Finite-size gap criteria for a 4-state chain with a matrix-product ground state

On an infinite chain with the states |0⟩, |1⟩, |2⟩, |3⟩, Ω has amplitudes ⋯A(s₁)A(s₂)⋯, where
A(0) = [[2,0], [1,0]]
A(1) = [[0,2], [0,2]]
A(2) = [[1,0], [−1,−2]]
A(3) = [[0,0], [0,2]]
In H = Σhᵢ, each h projects 2 adjacent sites on the kernel of their density matrix in Ω. Bound the bulk gap Δ.

All bounds are rounded outwards (lower ones down, upper ones up). The percentage width comes from the printed bounds.

The entries of A(s₁)A(s₂) give the 2-site states that occur in Ω:
(1,1): 4|00⟩ + 2|02⟩ + 2|10⟩ − 2|12⟩ + 2|20⟩ + |22⟩
(1,2): 4|01⟩ + 4|11⟩ − 4|12⟩ + 4|13⟩ + 2|21⟩
(2,1): 2|00⟩ + |02⟩ + 2|10⟩ − 2|12⟩ − 4|20⟩ + |22⟩ + 2|30⟩ − 2|32⟩
(2,2): 2|01⟩ + 4|11⟩ − 4|12⟩ + 4|13⟩ − 6|21⟩ + 4|22⟩ − 4|23⟩ + 4|31⟩ − 4|32⟩ + 4|33⟩
They span 4 of 16 dimensions. Products of length 1 span all 2×2 matrices and 2 sites have exactly 4 zero-energy states. So on any longer stretch those differ only by their end indices, and Ω is the infinite chain's only one. The range of h is the orthogonal complement, spanned by these vectors:
|03⟩
|11⟩ − |13⟩; |23⟩ + |31⟩; |23⟩ + |33⟩; |10⟩ + |11⟩ + |12⟩; |23⟩ − |30⟩ − |32⟩; |00⟩ − 2|02⟩; |00⟩ − |10⟩ + |11⟩ + |12⟩ + |30⟩; |00⟩ − |10⟩ − |20⟩ − |23⟩ − |30⟩ + |32⟩; 2|01⟩ − |11⟩ − |13⟩ − |23⟩; |10⟩ − 2|22⟩ + |31⟩ + |33⟩; |11⟩ − 2|21⟩ + |23⟩ + |30⟩ − |31⟩ + |32⟩ − |33⟩

H² is H plus anticommutators, and only those of overlapping terms can be negative. Projectors obey {h₁,h₂} ≥ −c(h₁ + h₂), where c² is the largest eigenvalue x < 1 of h₁h₂. Its distinct blocks with such an x above 0:
On the 64 states connected to |000⟩ h₁ and h₂ have ranks 48 and 48; x = 0.327
So c ≤ 0.572: H² ≥ (1 − 2c)H has coefficient −0.144 and fails.

Finite-size criteria. Let εₘ be the least nonzero level of m consecutive terms. Here ε₄ ≥ 0.3312, so for weights wⱼ the translates of (Σwⱼhⱼ)² sum to at least ε₄(Σwⱼ)²H/4, by Cauchy–Schwarz. That sum counts the products of terms n apart with weight qₙ = Σwⱼwⱼ₊ₙ. Compared with q₁H², it lacks only products of commuting terms, which are ≥ 0, and h² = h bounds its excess.
Knabe's flat weights: w = (1, 1, 1, 1), q = (4, 3, 2, 1), so 3H² + H ≥ (4²/4)·0.3312H, and Δ ≥ 0.108.
Gosset and Mozgunov's j(m + 1 − j): w = (2, 3, 3, 2), q = (26, 21, 12, 4), so 21H² + 5H ≥ (10²/4)·0.3312H, and Δ ≥ 0.156.

The transfer map E(X) = ΣA(s)XA(s)ᵀ is [[5,0,0,4], [1,−2,0,4], [1,0,−2,4], [2,2,2,12]] on X₁₁,X₁₂,X₂₁,X₂₂. From (x + 3)(x + 2)(x − 4)(x − 14) = 0 its top eigenvalue is λ = 14, with left eigenvector L = [[2,1], [1,8]] and right R = [[8,5], [5,18]]. The next in modulus is 4, so the correlation length is 0.798.

One site has density matrix [[80,75,−70,50], [75,432,−354,324], [−70,−354,390,−323], [50,324,−323,288]]/1190. A single mode Σₓe^(ikx)(Oₓ − ⟨O⟩)Ω is orthogonal to Ω, so Δ is at most its energy f/S, where f and S are the Fourier sums over all x of ⟨O₀†HOₓ⟩ and of the connected Cₓ = ⟨O₀†Oₓ⟩. Cₓ and S come from unrounded values. The 9 best distinct bounds from the |s⟩⟨t|, with k the best multiple of π/2 or π/3 for each O:
O | ⟨O⟩ | C₀, C₁, C₂ | f | k | S | Δ ≤
|0⟩⟨0| | 8/119 | 0.0627, 0.0147, 0.00371 | 0.05765 + 0.009190 cos k | 0 | 0.1027 | 0.651
|0⟩⟨1| | 15/238 | 0.359, 0.00503, −0.00140 | 0.409 + 0.0855 cos k | π | 0.345 | 0.938
|0⟩⟨2| | −1/17 | 656/2023, −0.0107, −13/28322 | 0.423 + 0.0101 cos k | π | 0.345 | 1.20
|0⟩⟨3| | 5/119 | 0.240, −25/14161, −5/99127 | 0.3113 + 0.02421 cos k | π | 0.2435 | 1.18
|1⟩⟨1| | 216/595 | 0.231, −0.0281, 0.00157 | 0.2901 − 0.03033 cos k | π | 72/245 | 1.10
|1⟩⟨2| | −177/595 | 0.239, 0.0296, 0.000976 | 0.308 + 0.101 cos k | π | 0.179 | 1.16
|1⟩⟨3| | 162/595 | 0.168, 0.00366, 0.00366 | 0.208 + 0.0407 cos k | π | 0.167 | 1.01
|2⟩⟨0| | −1/17 | 129/2023, −0.0107, −13/28322 | 0.0887 − 0.0244 cos k | π | 332/3927 | 1.34
|2⟩⟨2| | 39/119 | 0.220, −0.0246, 0.00527 | 0.309 − 0.0196 cos k | π | 0.283 | 1.17
Optimizing a plane wave of one tensor B that replaces the A's on 1, 2, 3, 4 sites (12, 48, 192, 768 parameters, 4 s) gives Δ ≤ 0.409, 0.400, 0.398, 0.398 at k = 0.

The lower bounds from each length follow. A semidefinite program also finds a γ for which H² − γH splits into positive m-term pieces and positive distant products, so Δ ≥ γ.
m | largest matrix | εₘ ≥ | Knabe | Gosset–Mozgunov | unknowns in the program | γ | seconds
2 | 64 | 0.4282 | none | none | 67 | 0.208 | 0.08
3 | 256 | 0.3447 | 0.0170 | 0.0620 | 1830 | 0.330 | 5
4 | 1024 | 0.3312 | 0.108 | 0.156 | – | not run | 1

So 0.330 ≤ Δ ≤ 0.398, a width of 17% of the upper bound.

Multiplying A(2) by t and rebuilding h gives these brackets, from γ on 3 terms and B on 3 sites:
t | correlation length | Δ
1/3 | 0.911 | 0.224 to 0.249
1/2 | 0.865 | 0.271 to 0.305
1 | 0.798 | 0.330 to 0.398
2 | 1.03 | 0.152 to 0.190
3 | 1.22 | 0.0438 to 0.103